Stark shift of isoxazole-3-carbaldehyde at 40 kV/cm

Treat isoxazole-3-carbaldehyde (SMILES O=Cc1ccon1), with the dihedral N–C–C–O near 180°, as a rigid rotor with principal axes a, b and c, ignoring nuclear spin and any torsion or inversion (whose tunnelling can average away a component of a real dipole). Its calculated dipole (B3LYP/def2-SVPD) is 2.01 D along the a axis and 1.51 D along the b axis. With no angular momentum about the field, a state is a function of the field's direction n = (x, y, z) in the frame (a, b, c). In GHz, with its rounded rotational constants, a coupling of 0.5034 per D·kV/cm and L = −i n×∇ on the unit sphere,

H = 8.47 L_x² + 2.04 L_y² + 1.64 L_z² − 40.5x − 30.4y.

Bound its lowest eigenvalue E, and how well 40 kV/cm orients the dipole. All claims are about this model, not about experiment.

Bounds, including derived ones and any figure marked "at least", are rounded outwards (lower ones down, upper ones up), and the field term's minimum is rounded down. Gaps and percentages come from the printed bounds.

The field term alone gives E ≥ −50.6401. To use the kinetic energy, take Barta's bound E ≥ min Hψ/ψ with ψ = exp(k·n). The linear part of this local energy is (3.68k_x − 40.5)x + (10.11k_y − 30.4)y, when k_z = 0, and the rest is −8.47(n×k)_x² − 2.04(n×k)_y² − 1.64(n×k)_z². Cancelling the linear part, with k ≈ (11, 3.01, 0), proves E ≥ −324, worse than before. The better choice k = (2.2, 1.2, 0) has

Hψ/ψ ≈ −32.404x − 18.268y − 2.362x² + 8.659xy − 7.938y² − 22.07z².

Add 22.08(x² + y² + z² − 1), which is zero, and complete the squares:

19.72(x + 0.2196y − 0.8217)² + 13.19(y − 0.4227)² + 0.0096z² − 37.75.

Done in exact fractions, this gives E ≥ −37.76.

From above, k = (2.8, 1.45, 0) has |⟨n⟩| = coth 2|k| − 1/(2|k|) = 0.841436, with |k| = 3.15317, and energy (0.841436/3.15317)(1.84·2.8² + 5.055·1.45² − 40.5·2.8 − 30.4·1.45). Hence E ≤ −35.33.

For a convergent ladder, keep the spherical harmonics up to J, and within the rest replace the field term by its minimum, about −50.6401. That lowers H and leaves only shell J + 1 coupled; higher shells lie above 1.64(J + 2)(J + 3) − 50.6401. At J = 0 the coupled levels solve E = −40.5²/[3(−46.96 − E)] − 30.4²/[3(−40.53 − E)], the rest of shell 1 lies at −40.13, and the bound is the least of all these.

J | lower | Ritz (upper) | gap/|E| | time
0 | −60 | 0 | 169% | 5 ms
1 | −53 | −26 | 76% | 6 ms
2 | −42.8 | −33.5 | 26% | 7 ms
3 | −36.11 | −35.17 | 2.7% | 5 ms
4 | −35.492 | −35.435 | 0.16% | 7 ms
5 | −35.4627 | −35.4601 | 0.0073% | 8 ms
6 | −35.461598 | −35.461513 | 0.00024% | 10 ms
7 | −35.461569 | −35.461566 | 8.5×10⁻⁶% | 10 ms

So the exponentials miss E by 6.5% from below and 0.37% from above, and the ladder passes them at J = 3 and J = 4. Second-order perturbation theory, −(40.5²/3.68 + 30.4²/10.11)/3 = −179, is too low by at least 140. Harmonic libration about the field, with quanta 12.89 and 21.01, gives half their sum less 50.6401, or −33.69, too high by at least 1.7. Taken alone, the dipole along a gives [−29.237, −29.236] and the dipole along b gives [−15.913, −15.912]; their sum is too low by at least 9.6.

E is concave in the field, and its slope against the relative field is −√(40.5² + 30.4²)⟨cos⟩, for the angle between dipole and field. At 39.6 and 40.4 kV/cm it is at least −35.04045 and −35.88312, against at most −35.46156 midway. So (−35.04045 + 35.46156)/0.01 ≤ √(40.5² + 30.4²)⟨cos⟩ ≤ (−35.46156 + 35.88312)/0.01, and for isoxazole-3-carbaldehyde ⟨cos⟩ lies in [0.83157, 0.83247]. The last Ritz state has ⟨n⟩ = (0.743, 0.397, 0), uncertified, for a dipole along (0.8, 0.6, 0). The next eigenvalue of this H, 3.68 above E without a field, lies in [−20.55757, −20.55747] by the last row's matrices, which is 14.9039 to 14.9041 above it.

Gaps and ratios use the printed bounds unless stated. Intermediate decimals and uncertified values are each rounded from full precision. The comparisons with E use the table's best bounds, which are tighter than the worked exponentials'.